Cutting planes from counting electrons and coupling spins: 5 electrons in 6 orbitals of CaAs at 2.21 Å

CaAs, with its nuclei 2.21 Å apart along z. We keep 5 electrons in 6 localized ROHF/def2-SVP orbitals of the doublet, and freeze the other 48. Filled in the mean field: 1 = px(As), 2 = σ(Ca–As). Half filled: 3 = py(As). Empty: 4 = σ*(Ca–As), 5 = py(Ca), 6 = px(Ca).

H = Σ h_pq E_pq + ½ Σ (pq|rs)(E_pq E_rs − δ_qr E_ps), where E_pq = a_p†a_q + b_p†b_q, and a and b annihilate up and down electrons. Our bounds are for this finite model, defined by these rounded integrals, with h_pq = h_qp, (pq|rs) = (qp|rs) = (rs|pq) and all others zero. All energies are in millihartree.
h11 = −1488, h22 = −1735, h33 = −1496, h44 = −1084, h55 = −882, h66 = −889, h16 = 106, h24 = 253, h35 = 91
(11|11) = 343, (11|22) = 325, (11|33) = 310, (11|44) = 244, (11|55) = 195, (11|66) = 209, (22|22) = 395, (22|33) = 327, (22|44) = 268, (22|55) = 223, (22|66) = 224, (33|33) = 352, (33|44) = 245, (33|55) = 205, (33|66) = 196, (44|44) = 221, (44|55) = 204, (44|66) = 205, (55|55) = 238, (55|66) = 209, (66|66) = 237
(12|12) = 44, (13|13) = 18, (14|14) = 12, (15|15) = 3, (16|16) = 19, (23|23) = 43, (24|24) = 48, (25|25) = 12, (26|26) = 12, (34|34) = 12, (35|35) = 17, (36|36) = 3, (45|45) = 35, (46|46) = 35, (56|56) = 14
(11|16) = −33, (11|24) = −59, (11|35) = −26, (22|16) = −21, (22|24) = −76, (22|35) = −19, (33|16) = −30, (33|24) = −62, (33|35) = −33, (44|16) = −8, (44|24) = −31, (44|35) = −7, (55|16) = 5, (55|24) = 6, (55|35) = 9, (66|16) = 9, (66|24) = 4, (66|35) = 4
(12|14) = −1, (12|26) = 2, (12|46) = 21, (13|15) = −2, (13|36) = −3, (13|56) = 6, (14|26) = 9, (14|46) = 9, (15|36) = 3, (15|56) = 2, (16|24) = 21, (16|35) = 13, (23|25) = 3, (23|34) = −3, (23|45) = 20, (24|35) = 20, (25|34) = 8, (25|45) = 17, (26|46) = 16, (34|45) = 8, (36|56) = 2

How far can a lower bound on the energy E of the lowest doublet be raised by linear inequalities that can be derived by hand, with no new matrix conditions? The variational 2-RDM (two-electron reduced density matrix) lower bound, or bootstrap, is a semidefinite program. Its unknowns are the one- and two-body moments (expectation values), and it minimizes ⟨H⟩ under conditions that the true state meets. The moments that it finds, the minimizer, need not be those of any state. They can be taken real, and averaged over spin rotations and the changes of orbitals' signs that leave H unchanged. For an open shell, averaging over rotations makes the program smaller but the bound weaker. We start with the sum rules ⟨N⟩ = 5, ⟨E_pq N⟩ = 5⟨E_pq⟩ and ⟨S²⟩ = ¾, and with ⟨O†O⟩ ≥ 0 for every O that removes two electrons (the P condition), adds two (Q) or moves one (G). At each step we try several further conditions, and keep the cheapest that gains at least nine tenths as much as the best.

For orbital 1, say, α1 = a1†a1, β1 = b1†b1, α1′ = 1 − α1, n1 = E11, m1 = 2 − n1, q1 = n1 − 1, S1 is its spin, and z1, s1 and d1 project on zero, single and double occupation. A configuration lists the number of electrons in each orbital. The upper bound comes from a truncated configuration-interaction (CI) trial state, here CI in the configurations 221000, 201200, 111101, 210110, 121001, 021002, 120011, 021200, 211100, 220010, 022010 and 201020, at −4787.079. Its main configurations, with their weights rounded down, are 221000 98.5%, 201200 0.39%, 111101 0.35%, 121001 0.16%, 210110 0.15%, 021002 0.12%. We build several such states with the help of full CI, which is affordable here, and pick one with a small error. Full CI also guides the search, by showing how much is left to gain. Numbers are computed in floating point unless they are called proved. Proved bounds are rounded outwards. Unproved energies and gains can be off by 1 in their last digit, as we round them so that they add up. Working uses the printed numbers, an expectation value given without working uses the unrounded moments, and a 0 may be a small number rounded.

Step 1. P, Q and G give −4788.848, which leaves a gap of 1.769. We show a few of the moments, rounded, in units of 10⁻⁴. We mostly pick ones that differ a lot from the trial state's, or that a test below depends on.
moment | meaning | trial state | minimizer
m1 | holes in px(As) | 110 | 411
q3 | excess electrons in py(As) | −25 | 196
z2 | σ(Ca–As) empty | 41 | 55
m2n4 | holes in σ(Ca–As) times electrons in σ*(Ca–As) | 215 | 274
m2n5 | holes in σ(Ca–As) times electrons in py(Ca) | 21 | 65
S1·S2 | spin correlation of px(As) and σ(Ca–As) | −18 | −34
E52E43 | electrons from σ(Ca–As) to py(Ca) and from py(As) to σ*(Ca–As) | −7 | −217
Against the trial state, the minimizer changes the terms of H that move no electrons by +2.79. Among the others, it saves most on moving two electrons from σ(Ca–As) and py(As) to σ*(Ca–As) and py(Ca) (−0.77), then two electrons from px(As) and σ(Ca–As) to σ*(Ca–As) and px(Ca) (−0.69), then two electrons from px(As) and py(As) to py(Ca) and px(Ca) (−0.56).

To find the numbered tests, we scan thousands of simple inequalities at the minimizer, and pick a few that it breaks, favouring short ones with a large estimated gain. For contrast, we sometimes add one that it meets.

(1) Let F be the part of H on py(As) and σ*(Ca–As), with the mean field of electrons outside (2 in orbital 1, 2 in orbital 2), which makes h33 = −283, h44 = −120 and h34 = 0.
Diagonalizing it for each number of electrons and spin that can occur there, and rounding down to eighths, shows that F is at least: (0, 0) 0, (1, ½) −283, (2, 0) −214.75, (2, 1) −170, (3, ½) 144, (4, 0) 723.
With X = n3 + n4 − 1 and T = S3 + S4, it follows that F ≥ L = −300 − 43 X + 128 X² + 22 T². This is a subsystem constraint.
As plain numbers, the minimizer has ⟨F⟩ = −277.69, ⟨X⟩ = 0.0386, ⟨X²⟩ = 0.0547 and ⟨T²⟩ = 0.7472, so ⟨F − L⟩ = −277.69 + 300 + 43(0.0386) − 128(0.0547) − 22(0.7472) ≈ 0.53, so it holds. The trial state gives 1.15.

(2) X = n4 + n5 − m2, the electrons in σ(Ca–As), σ*(Ca–As) and py(Ca) less 2, takes integer values, so X² ≥ X.
⟨X⟩ = ⟨n4 + n5 − m2⟩ = 190 + 52 − 158 = 84
⟨X²⟩ = ⟨m2 + n4 + n5 + 2 z2 + 2 d4 + 2 d5 − 2 m2n4 − 2 m2n5 + 2 n4n5⟩ = 158 + 190 + 52 + 2(55) + 2(62) + 2(6) − 2(274) − 2(65) + 2(36) = 40
⟨½X(X − 1)⟩ = ½(40) − ½(84) = −22, which is impossible. The trial state gives 10. Mixing in 22/32 ≈ 69% of the trial state would repair it, so alone it can close at most that much of the gap.

(3) X = α4 + α5 − α2′ takes integer values, so X(X − 1) ≥ 0.
⟨½X(X − 1)⟩ = ⟨α2′ − α2′α4 − α2′α5 + α4α5⟩ = 79 − 78 − 14 + 1 = −12, which is impossible. The trial state gives 3.9. So alone it can close at most 12/15.9 ≈ 75% of the gap.

(4) W = 3 S2·S4 + 2 S1·S2 vanishes unless σ(Ca–As) has an unpaired electron. If only orbital 4 has one too, W ≥ −9/4, and if only 1 has, W ≥ −3/2. If both have, W is 5/4 in the quartet and −5/4 ± ½√7 in the doublets. So, rounding down, W ≥ −(21/8) s2.
⟨(21/8) s2 + 3 S2·S4 + 2 S1·S2⟩ = (21/8)(48) + 3(−30) + 2(−34) = −32, which is impossible. The trial state gives 31. So alone it can close at most 32/63 ≈ 51% of the gap.

A triangle inequality says that the probabilities of an occupation pattern on three spin orbitals and of its opposite have a nonnegative sum.
A condition's cost is its number of Lagrange multipliers: one for an equation or inequality, and r(r + 1)/2 for each spin block with r rows, which makes 2034 for P, Q and G. Its gain is the rise in the bound when we add it and solve again.
condition | cost | gain
(2) alone | 1 | 0.047
(3) alone | 1 | 0.137
(4) alone | 1 | 0.015
(2) for every choice of orbitals | 20 | 0.047
(3) for every choice of orbitals | 20 | 0.151
(4) for every choice of orbitals | 120 | 0.016
all triangle inequalities | 440 | 0.158
We keep (3) for every choice of orbitals, and the gap falls to 1.618.

Step 2. The unit is now 10⁻⁵.
moment | meaning | trial state | minimizer
m1 | holes in px(As) | 1098 | 3210
q3 | excess electrons in py(As) | −255 | 1338
m2n4 | holes in σ(Ca–As) times electrons in σ*(Ca–As) | 2150 | 2583
S3·S4 | spin correlation of py(As) and σ*(Ca–As) | −25 | 337
E52E43 | electrons from σ(Ca–As) to py(Ca) and from py(As) to σ*(Ca–As) | −72 | −1583

(5) X = α4 + α5 + α6 − α2′ takes integer values, so X(X − 1) ≥ 0.
⟨½X(X − 1)⟩ = ⟨α2′ − α2′α4 − α2′α5 − α2′α6 + α4α5 + α4α6 + α5α6⟩ = 859 − 753 − 131 − 145 + 26 + 39 + 43 = −62, which is impossible. The trial state gives 20.5. So alone it can close at most 62/82.5 ≈ 75% of the gap.

(6) The spin of py(As) can couple to σ*(Ca–As) only while that holds one electron, and S3·S4 is −¾ in a singlet and ¼ in a triplet. So S3·S4 ≤ ¼ s4.
⟨¼ s4 − S3·S4⟩ = ¼(565) − 337 ≈ −196, which is impossible. The trial state gives 164. So alone it can close at most 196/360 ≈ 54% of the gap.

(7) X = q3 + n5, the electrons in py(As) and py(Ca) less 1, takes integer values, so X² ≥ X.
⟨X⟩ = ⟨q3 + n5⟩ = 1338 + 495 = 1833
⟨X²⟩ = ⟨1 + n5 − s3 + 2 d5 + 2 q3n5⟩ = 100000 + 495 − 98622 + 2(56) + 2(−157) = 1671
⟨½X(X − 1)⟩ = ½(1671) − ½(1833) = −81, which is impossible. The trial state gives 26.6. So alone it can close at most 81/107.6 ≈ 75% of the gap.

condition | cost | gain
(5) alone | 1 | 0.070
(6) alone | 1 | 0.009
(7) alone | 1 | 0.003
(2) alone | 1 | 0.000
(7) for every choice of orbitals | 15 | 0.004
(6) for every choice of orbitals | 30 | 0.009
all triangle inequalities | 440 | 0.007
The last addition has cut the gain of (2) from 0.047 to 0.000. We keep (5) alone, and the gap falls to 1.548.

Step 3. The unit is now 10⁻⁴.
moment | meaning | trial state | minimizer
d4 | σ*(Ca–As) doubly occupied | 50 | 62
m1 | holes in px(As) | 110 | 327
q3 | excess electrons in py(As) | −25 | 138
m1n6 | holes in px(As) times electrons in px(Ca) | 113 | 195
E61E53 | electrons from px(As) to px(Ca) and from py(As) to py(Ca) | −403 | −691

(8) The spin of σ*(Ca–As) can't pair fully with σ(Ca–As), py(Ca) and px(Ca) at once. They have spin j ≤ 3/2, and its product with a spin ½ is at least −(j + 1)/2. So S4·(S2 + S5 + S6) ≥ −(5/4) s4.
⟨(5/4) s4 + S2·S4 + S4·S5 + S4·S6⟩ = (5/4)(50) + (−31) + (−18) + (−22) = −8.5, which is impossible. The trial state gives 17.3. So alone it can close at most 8.5/25.8 ≈ 33% of the gap.

(9) X = m1 − n6, or 2 less the electrons in px(As) and px(Ca), takes integer values, so X² ≥ X.
⟨X⟩ = ⟨m1 − n6⟩ = 327 − 130 = 197
⟨X²⟩ = ⟨m1 + n6 + 2 z1 + 2 d6 − 2 m1n6⟩ = 327 + 130 + 2(40) + 2(15) − 2(195) = 177
⟨½X(X − 1)⟩ = ½(177) − ½(197) = −10, which is impossible. The trial state gives 11.2. So alone it can close at most 10/21.2 ≈ 47% of the gap.

(10) X = α3 + β3 + β4 + α5 + β5 − β2′ − 1 takes integer values, so X(X − 1) ≥ 0.
⟨½X(X − 1)⟩ = ⟨1 + 2 β2′ − α3 − β3 − β4 − α5 − β5 − β2′α3 − β2′β3 − β2′β4 − β2′α5 − β2′β5 + α3β3 + α3β4 + β3β4 + α3α5 + β3α5 + α3β5 + β3β5 + β4α5 + β4β5 + α5β5⟩ = 10000 + 2(84) − 5069 − 5069 − 86 − 26 − 26 − 44 − 43 − 74 − 17 − 12 + 141 + 35 + 52 + 1 + 15 + 15 + 1 + 15 + 3 + 5 = −15, which is impossible. The trial state gives 6.4. So alone it can close at most 15/21.4 ≈ 70% of the gap.

condition | cost | gain
(8) alone | 1 | 0.009
(9) alone | 1 | 0.002
(10) alone | 1 | 0.017
(6) alone | 1 | 0.003
(8), (9) and (10) | 3 | 0.023
(9) for every choice of orbitals | 15 | 0.007
(6) for every choice of orbitals | 30 | 0.003
We keep (8), (9) and (10), and the gap falls to 1.525.

In one more step we solve with 5 conditions, but the one that we would keep narrows the gap by under 1%. We stop without it.

Erdahl's T1 condition is ⟨O†O + OO†⟩ ≥ 0 for any sum O of products of three annihilators. The three-body terms cancel. T2 is like T1, but for products of a creator followed by two annihilators. T2′ extends T2 by letting each of its two squares add its own single annihilators, on any of the same orbitals, to O.
These three additions cost 24, and close 14% of the gap. Leaving out each addition in turn would lose 0.000, 0.077 and 0.023. So (3) for every choice of orbitals could now be dropped. For comparison, P, Q and G would leave 0.955 with all of T1 at a cost of 2695, or 0.456 with all of T2′ at a cost of 30201. On top of all of T2′, our inequalities would add next to nothing.

For the member of the multiplet with Sz = S, which S₊ annihilates, instead of the average over rotations, P, Q and G alone would cost 5772 and leave an energy gap of 0.797.

For the conditions that we kept, the Lagrange multipliers write H as a constant plus terms with nonnegative expectation values (a sum-of-squares certificate, too long to print). Rounding them and the trial state, checking in exact arithmetic and rounding the result outwards proves −4788.605 ≤ E ≤ −4787.078.
Evaluating the certificate in the trial state shows where the remaining gap is, rounded so as to add up: 0.419 in P, 0.153 in Q, 0.877 in G, 0.037 in (5) and 0.039 in (8), (9) and (10). The other condition has under 0.001. Full CI gives −4787.428, so 0.349 of the gap is the trial state's own error.